Effective mass along ∇y from the ground state's density, in an orthorhombic lattice with space group P2₁2₁2₁

In the infinite continuum, H = −∇² + (∇²√ρ)/√ρ has ground state √ρ, where

ρ = 1 − 0.6 C₁ + 0.3 C₂ + 0.3 C₃ − 0.4 C₄
C₁ = sin x cos y
C₂ = cos x sin z
C₃ = sin y cos z
C₄ = cos x cos y cos z

The coordinates are the phases of the reciprocal basis vectors, in which ∇² = ∂x² + 1.5∂y² + 2∂z². For small k along ∇y the lowest band is φ|k|². Bound φ = m/m*, which is also a mean-field condensate's superfluid fraction at this density.

Bounds are rounded outwards (lower ones down, upper ones up). Percentages come from the printed numbers.

For periodic u, the state √ρ exp(iκ(y + u)) has energy κ²J, where J = ⟨ρ|∇(y + u)|²⟩ is a mean over the cell. The best u is exact to order κ², so φ = min J/1.5. Subdividing the cell proves 0.17 ≤ ρ ≤ 1.83, so φ ≥ 0.17. By Cauchy–Schwarz, any conserved current also gives a lower bound. A uniform one gives φ ≥ 1/⟨1/ρ⟩ ≥ 0.80, and straight streamlines (Leggett) the mean of each line's harmonic mean, φ ≥ 0.84. At fixed y, ρ averages to 1, so no u(y) improves on φ ≤ 1.

Any u has a residual r = ∇·ρ∇(y + u), and correcting it would lower J by exactly ⟨r (−∇·ρ∇)⁻¹ r⟩. Replacing ρ there by its extremes puts the minimum between J − R/0.17 and J − R/1.83, where R = ⟨r (−∇²)⁻¹ r⟩. These 18 waves are needed, with −∇²f = tf:

wave | t | mean square
f₁ = sin x sin y | 2.5 | 1/4
f₂ = cos y cos z | 3.5 | 1/4
f₃ = cos x sin y cos z | 4.5 | 1/8
f₄ = cos x | 1 | 1/2
f₅ = sin x cos z | 3 | 1/4
f₆ = sin 2y | 6 | 1/2
f₇ = cos x cos 2y | 7 | 1/4
f₈ = sin 2x sin y sin z | 7.5 | 1/8
f₉ = sin x cos 2y cos z | 9 | 1/8
f₁₀ = cos x cos 2z | 9 | 1/4
f₁₁ = sin y sin 2z | 9.5 | 1/4
f₁₂ = cos 2x sin 2y | 10 | 1/4
f₁₃ = cos x cos y sin 2z | 10.5 | 1/8
f₁₄ = sin 2x sin 2y cos z | 12 | 1/8
f₁₅ = cos 2x sin y sin 2z | 13.5 | 1/8
f₁₆ = sin 2y cos 2z | 14 | 1/4
f₁₇ = cos x cos 2y cos 2z | 15 | 1/8
f₁₈ = cos 2x sin 2y cos 2z | 18 | 1/8

∇y·∇C₁ = −1.5 f₁, ∇y·∇C₂ = 0, ∇y·∇C₃ = 1.5 f₂ and ∇y·∇C₄ = −1.5 f₃. So u = 0 has r = 0.9 f₁ + 0.45 f₂ + 0.6 f₃ and R = 0.9²×(1/4)/2.5 + 0.45²×(1/4)/3.5 + 0.6²×(1/8)/4.5 ≈ 0.10546, giving 0.586 ≤ φ ≤ 0.962, which gains nothing from below. Next vary u in f₁, f₂ and f₃.

−∇·(C₁∇f₁) = (3/4) f₆ − (5/4) f₁₂
−∇·(C₂∇f₁) = (7/4) f₈
−∇·(C₃∇f₁) = (1/2) f₅ − 2 f₉
−∇·(C₄∇f₁) = (5/4) f₁₄
−∇·(C₁∇f₂) = f₅ + (5/2) f₉
−∇·(C₂∇f₂) = (11/4) f₁₃
−∇·(C₃∇f₂) = (3/4) f₆ + (7/4) f₁₆
−∇·(C₄∇f₂) = (3/4) f₇ + f₁₀ + (7/4) f₁₇
−∇·(C₁∇f₃) = (7/4) f₁₄
−∇·(C₂∇f₃) = (11/8) f₁₁ + (15/8) f₁₅
−∇·(C₃∇f₃) = (1/4) f₄ − f₇ + (5/4) f₁₀ − 2 f₁₇
−∇·(C₄∇f₃) = (3/8) f₆ + (5/8) f₁₂ + (7/8) f₁₆ + (9/8) f₁₈

With coefficients c₁, c₂ and c₃, J = 1.5 − 0.45 c₁ − 0.225 c₂ − 0.15 c₃ + 0.625 c₁² + 0.875 c₂² + 0.5625 c₃². Near its minimum, u = 0.36 f₁ + 0.13 f₂ + 0.13 f₃ has J ≈ 1.3945 and
r = −0.005 f₂ + 0.015 f₃ − 0.00975 f₄ + 0.024 f₅ + 0.15225 f₆ + 0.078 f₇ − 0.189 f₈ + 0.411 f₉ + 0.00325 f₁₀ − 0.053625 f₁₁ − 0.2375 f₁₂ − 0.10725 f₁₃ + 0.3165 f₁₄ − 0.073125 f₁₅ − 0.02275 f₁₆ + 0.169 f₁₇ + 0.0585 f₁₈.
Then R ≈ 0.00818 (its largest parts being 29% from f₉, 24% from f₆ and 17% from f₁₂), so 0.897 ≤ φ ≤ 0.927. The best u has the symmetry of ∇y·∇ρ, and all such waves up to a cutoff give:

symmetrized waves in u | J/1.5 ≤ | φ ≥ | φ ≤ | width/(1 − φ) | time
7 with t ≤ 4.5 | 0.930 | 0.897 | 0.927 | 39% | 0.9 ms
18 with t ≤ 9 | 0.926 | 0.911 | 0.925 | 18% | 0.9 ms
42 with t ≤ 17 | 0.9234 | 0.9209 | 0.9231 | 2.8% | 1 ms
96 with t ≤ 28.5 | 0.92286 | 0.92250 | 0.92283 | 0.43% | 6 ms
214 with t ≤ 49.5 | 0.922773 | 0.922732 | 0.922769 | 0.048% | 8 ms
472 with t ≤ 84.5 | 0.9227621 | 0.9227593 | 0.9227619 | 0.0034% | 29 ms

So 1.0837031 ≤ m*/m ≤ 1.0837063. Second order in ρ − 1 gives 1 − 0.10546/1.5, which is provably too high, by about 9.0% of 1 − φ. Along ∇x, φ lies in [0.9476, 0.9477], so that direction is lighter. Along ∇z, φ lies in [0.9597, 0.9598], so that direction is lighter.

Changing the modulation gives:

ρ | second order | certified φ
1 − 0.3 C₁ + 0.15 C₂ + 0.15 C₃ − 0.2 C₄ | 0.9824 | [0.9820, 0.9821]
1 + 0.3 C₂ + 0.3 C₃ − 0.4 C₄ | 0.9837 | [0.9830, 0.9831]
1 − 0.6 C₁ + 0.3 C₃ − 0.4 C₄ | 0.9297 | [0.9236, 0.9237]
1 − 0.6 C₁ + 0.3 C₂ − 0.4 C₄ | 0.9393 | [0.9344, 0.9345]
1 − 0.6 C₁ + 0.3 C₂ + 0.3 C₃ | 0.9364 | [0.9311, 0.9312]